Lowest level of a quantum-well structure with 500 meV barriers

In this cross-section the outer rectangles reach to infinity. The inner columns are 8, 5 and 6 nm wide, and the inner rows, from the top, 5 and 8 nm high.

  1    2    3    4    5
  6   [7]  [8]  [9]  10
 11  [12] [13] [14] [15]
 16   17  [18]  19   20

Brackets mark the well material, with V = 0 and effective mass m = 0.04. Elsewhere V = 500 meV and m = 0.08. Bound the lowest level E of −∇·c∇ + V in the plane, where c = (38.1/m) meV·nm², and its binding energy below the continuum of the quantum wells. Where is the coarse lower bound's slack?

Bounds, including those on the binding energy, are rounded outwards (lower ones down, upper ones up). Gaps and binding energies come from the printed bounds.

In meV and nm, c = 952.5 in the well and 476.3 outside. Motion along any one column or row costs at least that line's one-dimensional lowest level ε.

line | well widths | ε ≥
column 1, 6, 11, 16 | no well | 500
column 2, 7, 12, 17 | 13 nm | 33
column 3, 8, 13, 18 | unbounded | 0
column 4, 9, 14, 19 | 13 nm | 33
column 5, 10, 15, 20 | 8 nm | 67.1
row 1, 2, 3, 4, 5 | no well | 500
row 6, 7, 8, 9, 10 | 19 nm | 17.9
row 11, 12, 13, 14, 15 | unbounded | 0
row 16, 17, 18, 19, 20 | 5 nm | 121.8

The outermost lines put the continuum's edge between 67.194 and 67.195. With ε as the potential along the other axis, and the smaller c throughout, the adiabatic bound is E ≥ 25.6 by columns and 22.2 by rows. Hard walls around a 19×13 nm rectangle give E ≤ 952.5×530π²/61009 ≤ 81.7, too high to show binding.

Hersch's method gives each shared border its own number p, and adds p∫ψ² over that border to the energy on one side and −p∫ψ² on the other, which changes nothing in total. Each rectangle then separates into intervals with these Robin coefficients at their ends (c∂ψ/∂n + pψ = 0), and E is at least the lowest rectangle's level. The table gives each interval's two coefficients and its ground state, with rounded constants and coordinates measured within the rectangle, and adds up the exact levels, each rounded down.

rectangle | x ends: ground state | y ends: ground state | level ≥
1 | (open, −325): exp(0.682x) | (−330, open): exp(−0.693y) | 500 − 221.8 − 228.7 = 49.5
2 | (325, −20): sin(0.134x + 0.19) | (−470, open): exp(−0.987y) | 500 + 8.5 − 463.9 = 44.6
3 | (20, 10): cos(0.110x − 0.36) | (−465, open): exp(−0.976y) | 500 + 5.7 − 454.1 = 51.6
4 | (−10, 445): sin(0.208(6−x) + 0.22) | (−475, open): exp(−0.997y) | 500 + 20.7 − 473.8 = 46.9
5 | (−445, open): exp(−0.934x) | (−130, open): exp(−0.273y) | 500 − 415.9 − 35.5 = 48.6
6 | (open, −475): exp(0.997x) | (−30, 330): sin(0.197(5−y) + 0.28) | 500 − 473.8 + 18.4 = 44.6
7 | (475, −40): sin(0.125x + 0.25) | (−60, 470): sin(0.177(5−y) + 0.34) | 14.9 + 29.8 = 44.7
8 | (40, 25): cos(0.115x − 0.35) | (−55, 465): sin(0.181(5−y) + 0.36) | 12.5 + 31.3 = 43.8
9 | (−25, 315): sin(0.160(6−x) + 0.45) | (−90, 475): sin(0.141(5−y) + 0.28) | 24.2 + 18.9 = 43.1
10 | (−315, open): exp(−0.661x) | (−340, 130): cosh(0.714(5−y) + 0.40) | 500 − 208.4 − 243.1 = 48.5
11 | (open, −475): exp(0.997x) | (460, 30): sin(0.207y + 0.21) | 500 − 473.8 + 20.3 = 46.5
12 | (475, −55): sin(0.108x + 0.21) | (375, 60): sin(0.183y + 0.44) | 11.1 + 31.9 = 43.0
13 | (55, 45): cos(0.142x − 0.39) | (200, 55): cos(0.159y − 0.92) | 19.1 + 24.0 = 43.1
14 | (−45, 130): sin(0.0844(6−x) + 0.55) | (380, 90): sin(0.196y + 0.46) | 6.7 + 36.4 = 43.1
15 | (−130, open): exp(−0.136x) | (465, 340): sin(0.255y + 0.48) | −17.8 + 61.9 = 44.1
16 | (open, −40): exp(0.0840x) | (open, −460): exp(0.966y) | 500 − 3.4 − 444.4 = 52.2
17 | (40, −275): cosh(0.578x + 0.15) | (open, −375): exp(0.787y) | 500 − 158.9 − 295.3 = 45.8
18 | (275, 265): cos(0.302x − 0.76) | (open, −200): exp(0.210y) | 86.6 − 42.0 = 44.6
19 | (−265, 5): cosh(0.558(6−x) + 0.019) | (open, −380): exp(0.798y) | 500 − 148.2 − 303.3 = 48.5
20 | (−5, open): exp(−0.0105x) | (open, −465): exp(0.976y) | 500 − 0.1 − 454.1 = 45.8

Hence E ≥ 43.0, set by rectangle 12. Subdividing tightens this. Each row below uses the optimal p on its grid for the lower bound, and Rayleigh–Ritz with piecewise biquadratic functions for the upper one. Those end in exponential tails.

parts per inner side | per open side | numbers p | lower | upper | gap/binding | time
1 | 1 | 31 | 43.59 | 48.77 | 23% | 5 ms
2 | 2 | 142 | 44.56 | 45.29 | 3.3% | 20 ms
4 | 4 | 604 | 44.86 | 45.05 | 0.86% | 50 ms
8 | 8 | 2488 | 44.969 | 45.016 | 0.21% | 0.3 s
16 | 17 | 10676 | 45.000 | 45.013 | 0.059% | 2.5 s

It binds by 22.181 to 22.195 meV (the table divides by the first), where the adiabatic bound allows 41.6 and the certificate 24.2.

With undivided rectangles, the best p makes all 20 levels equal, and their Lagrange multipliers act as probabilities. On the best trial state the 20 inequalities have a total slack of 45.013 − 43.59 ≈ 1.4. The shares, uncertified, are:

rectangle | multiplier | trial probability | slack
13 | 25.8% | 26.6% | 6.7%
14 | 20.1% | 19.8% | 7.0%
12 | 17.9% | 18.6% | 3.6%
8 | 9.8% | 10.5% | 0.5%
7 | 7.5% | 8.0% | 0.1%
9 | 7.2% | 7.0% | 3.6%
15 | 6.4% | 5.3% | 6.2%
18 | 3.3% | 2.2% | 9.4%
19 | 0.4% | 0.4% | 21.6%
17 | 0.4% | 0.4% | 21.1%
10 | 0.3% | 0.3% | 18.6%
the other nine together | 0.9% | 0.9% | 1.6%